Proving the ground-state spin of an eight-site piece of the triangular lattice as a hopping varies

The sites, with one orbital each, lie on a triangular grid:

 1       2   3
   4   5   6   7
     8

The 11 nearest-neighbour bonds are 2–3, 4–5–6–7, 1–4, 2–5, 2–6, 3–6, 3–7, 4–8 and 5–8. The Hamiltonian is H = −Σ tᵢⱼhᵢⱼ + U Σ nᵢ↑nᵢ↓, where hᵢⱼ = Σσ (c†ᵢσ cⱼσ + h.c.) hops along a bond. The hopping tᵢⱼ is 2 on 3–7, and 1 on the other bonds, with U = 8.

Let H(λ) be this Hamiltonian with the hopping on 4–8 multiplied by λ. E(S) is the finite model's lowest energy with eight electrons and total spin S. Which spin is lowest at each point of 0.8 ≤ λ ≤ 1.6?

Lower bounds are rounded down, intervals where the spin is proved are rounded inwards, and those that contain a crossing outwards. Percentages come from the printed intervals.

Values on a grid prove nothing in between, but each E is a minimum of functions linear in λ, and so is concave. It therefore lies above the chord through any two lower bounds, between their points, and below the straight line ⟨H(λ)⟩ of any one trial state, whose slope is that state's hopping energy on the scaled bonds per unit λ. The lower bounds below come from verified Cholesky factorizations (the numbers of multiplets are 1764 for S = 0 and 2352 for S = 1; 22 s in all), and the lines from the lowest state at each point, rounded upwards.

λ | E(0) ≥ | line above E(0) | E(1) ≥ | line above E(1) | other spins ≥
0.8 | −3.8180 | −3.7105 − 0.1342λ | −3.7203 | −3.5087 − 0.2643λ | −3.2782
1.18 | −3.9128 | −3.4012 − 0.4334λ | −3.9087 | −3.0111 − 0.7605λ | −3.2984
1.2 | −3.9218 | −3.3641 − 0.4646λ | −3.9241 | −2.9791 − 0.7874λ | −3.3016
1.4 | −4.0827 | −2.5864 − 1.0687λ | −4.1054 | −2.6891 − 1.0115λ | −3.4112
1.6 | −4.3100 | −2.3956 − 1.1963λ | −4.3241 | −2.4573 − 1.1666λ | −3.6280

The lines above E(0) from λ = 0.8 and 1.18 meet at λ ≈ 1.0338, at a height of −3.8492. The nearest rival chord, under E(1), is at −3.8362 there and clears both ends too, so S = 0 on that whole interval. Between λ = 1.18 and 1.2, the chord under E(1) minus the line −3.4012 − 0.4334λ above E(0) goes from 0.003912 to −0.00282, which gives S = 0 from 1.18 up to 1.191. Between λ = 1.2 and 1.18, the chord under E(0) minus the line −2.9791 − 0.7874λ above E(1) goes from 0.00218 to −0.004568, which gives S = 1 from 1.2 down to 1.1936. The points were chosen one at a time, each near the middle of a long stretch that was still open. Using every interval's chords and the lines from its two ends, they decide this much:

point added | proved | share of the range left open
0.8 and 1.6 | S = 0 on (0.8, 0.957); S = 1 on (1.575, 1.6) | 77%
1.2 | S = 0 on (0.8, 1.144); S = 1 on (1.196, 1.211) and (1.53, 1.6) | 46%
1.4 | S = 0 on (0.8, 1.144); S = 1 on (1.196, 1.6) | 6.5%
1.18 | S = 0 on (0.8, 1.1918); S = 1 on (1.1936, 1.6) | 0.23%

The singlet and the triplet cross somewhere in 1.1918 ≤ λ ≤ 1.1936. At λ = 1.2 their lines' slopes are −0.4646 and −0.7874, so raising λ favours the triplet.